Ground-state bootstrap of three coupled Kerr oscillators with one-photon driving

Bosonic modes a, b and c have, with no cut-off on the number of quanta,
  H = a†²a² + a†a − 2(a† + a) + b†²b² + b†b − 2(b† + b) + c†²c² + c†c − 2(c† + c) − 0.5(a†²b + b†a²) − 0.5(a†²c + c†a²).
Bound its lowest eigenvalue E₀ on both sides.

Bounds, including derived ones, are rounded outwards (lower ones down, upper ones up). Widths and growth factors come from the printed numbers, and keep two significant digits.

Means are taken in a ground state, averaged over (b, c) → (c, b) and complex conjugation, so they are real. The equations of motion are
  [a, H] = 2a†a² − a†b − a†c + a − 2
  [b, H] = 2b†b² − 0.5a² + b − 2
  [c, H] = 2c†c² − 0.5a² + c − 2
Stationarity, ⟨[O, H]⟩ = 0, gives
  O = a: 2⟨a†a²⟩ − ⟨b†a⟩ − ⟨c†a⟩ + ⟨a⟩ − 2 = 0
  O = b: 2⟨b†b²⟩ − 0.5⟨a²⟩ + ⟨b⟩ − 2 = 0
  O = a²: 4⟨a†a³⟩ − 2⟨a†ab⟩ − 2⟨a†ac⟩ + 4⟨a²⟩ − 4⟨a⟩ − ⟨b⟩ − ⟨c⟩ = 0
  O = a†b: −2⟨a†b†a²⟩ + 2⟨b†²ab⟩ − 0.5⟨a†a²⟩ + ⟨b†ab⟩ + ⟨c†ab⟩ − 2⟨a⟩ + 2⟨b⟩ = 0
  O = ab: 2⟨a†a²b⟩ + 2⟨b†ab²⟩ − 0.5⟨a³⟩ − ⟨b†²a⟩ − ⟨b†c†a⟩ + 2⟨ab⟩ − 2⟨a⟩ − 2⟨b⟩ = 0
No operator lowers the ground energy, so ⟨O†[H, O]⟩ ≥ 0:
  O = a: −2⟨a†²a²⟩ + ⟨b†a²⟩ + ⟨c†a²⟩ − ⟨a†a⟩ + 2⟨a⟩ ≥ 0
  O = a†: 2⟨a†²a²⟩ − ⟨b†a²⟩ − ⟨c†a²⟩ + 5⟨a†a⟩ − 2⟨a⟩ + 1 ≥ 0
  O = b: −2⟨b†²b²⟩ + 0.5⟨b†a²⟩ − ⟨b†b⟩ + 2⟨b⟩ ≥ 0
  O = b†: 2⟨b†²b²⟩ − 0.5⟨b†a²⟩ + 5⟨b†b⟩ − 2⟨b⟩ + 1 ≥ 0
  O = a†a: 2⟨b†a²⟩ + 2⟨c†a²⟩ + 2⟨a⟩ ≥ 0
  O = a†b: 2⟨a†²b†a²b⟩ − 2⟨a†b†²ab²⟩ + 0.5⟨a†b†a³⟩ − ⟨b†²a²b⟩ − ⟨b†c†a²b⟩ + 4⟨a†b†ab⟩ − 2⟨b†²b²⟩ + 0.5⟨b†a²⟩ + 2⟨a†ab⟩ − 2⟨b†ab⟩ + 2⟨b⟩ ≥ 0

By themselves, squares O†O with O above degree 2 add nothing, since their leading terms can't cancel. They count in the rows that impose both ⟨O†O⟩ ≥ 0 and ⟨O†[H, O]⟩ ≥ 0. The table has the least and greatest ⟨H⟩ that the constraints allow, for all O up to a degree, from exactly checked semidefinite duals. The width between them is relative to 0.438, the best upper bound's gain over the best coherent state, whose energy is about −8.207.

constraints | free moments | lower | upper | width | seconds
squares only | 64 | −8.64583 | none | — | 0.09
both, degree 2 | 119 | −8.64583 | −8.541 | 0.24 | 0.5
both, degree 3 | 439 | −8.64540129 | −8.6453946 | 1.5×10⁻⁵ | 36

A trial state with 18 oscillator states a mode gives E₀ ≤ −8.64540044. With constraints left out at degree 3, each bound's distance from the opposite end of the best interval, [−8.64540129, −8.64540044], grows by the factor in brackets:

restriction | lower | upper
O above degree 2 only annihilates | −8.64567 (×320) | −8.6425 (×430)
O above degree 2 has at most one creation operator | −8.645448 (×56) | −8.64450 (×130)
no O above degree 2 mixes modes | −8.645478 (×91) | −8.64440 (×150)
⟨O†[H, O]⟩ ≥ 0 only to degree 2, stationarity kept | −8.6454037 (×3.8) | −8.64492 (×72)
⟨O†O⟩ only to degree 2 | −8.64571 (×360) | −8.6404 (×750)

With ⟨H⟩ at most the trial state's energy, the constraints bound other means, beside uncertified values.

mean of | certified at degree 3 | an optimum with squares only
a†a | [1.41380, 1.41382] | 1.41
b†b | [1.03900, 1.03901] | 1.04
a†²a² | [1.79725, 1.79727] | 1.80
a† + a | [2.36976, 2.36977] | 2.37
a†² + a² | [2.65299, 2.65300] | 2.65
a†b + b†a | [2.36636, 2.36637] | 2.37
a†b† + ab | [2.27624, 2.27626] | 2.28
a†b†ab | [1.40865, 1.40867] | 1.41

The best coherent state, rounded to a = 1.1, b = 0.9 and c = 0.9, gives E₀ ≤ −8.171. The ratio ⟨a†²a²⟩/⟨a†a⟩² is in [0.8991, 0.8992], so the number distribution is narrower than Poisson's. The variance of a + a† is in [0.8647, 0.8649], below the vacuum's 1. The covariance of a†a and b†b is negative, in [−0.06033, −0.06026].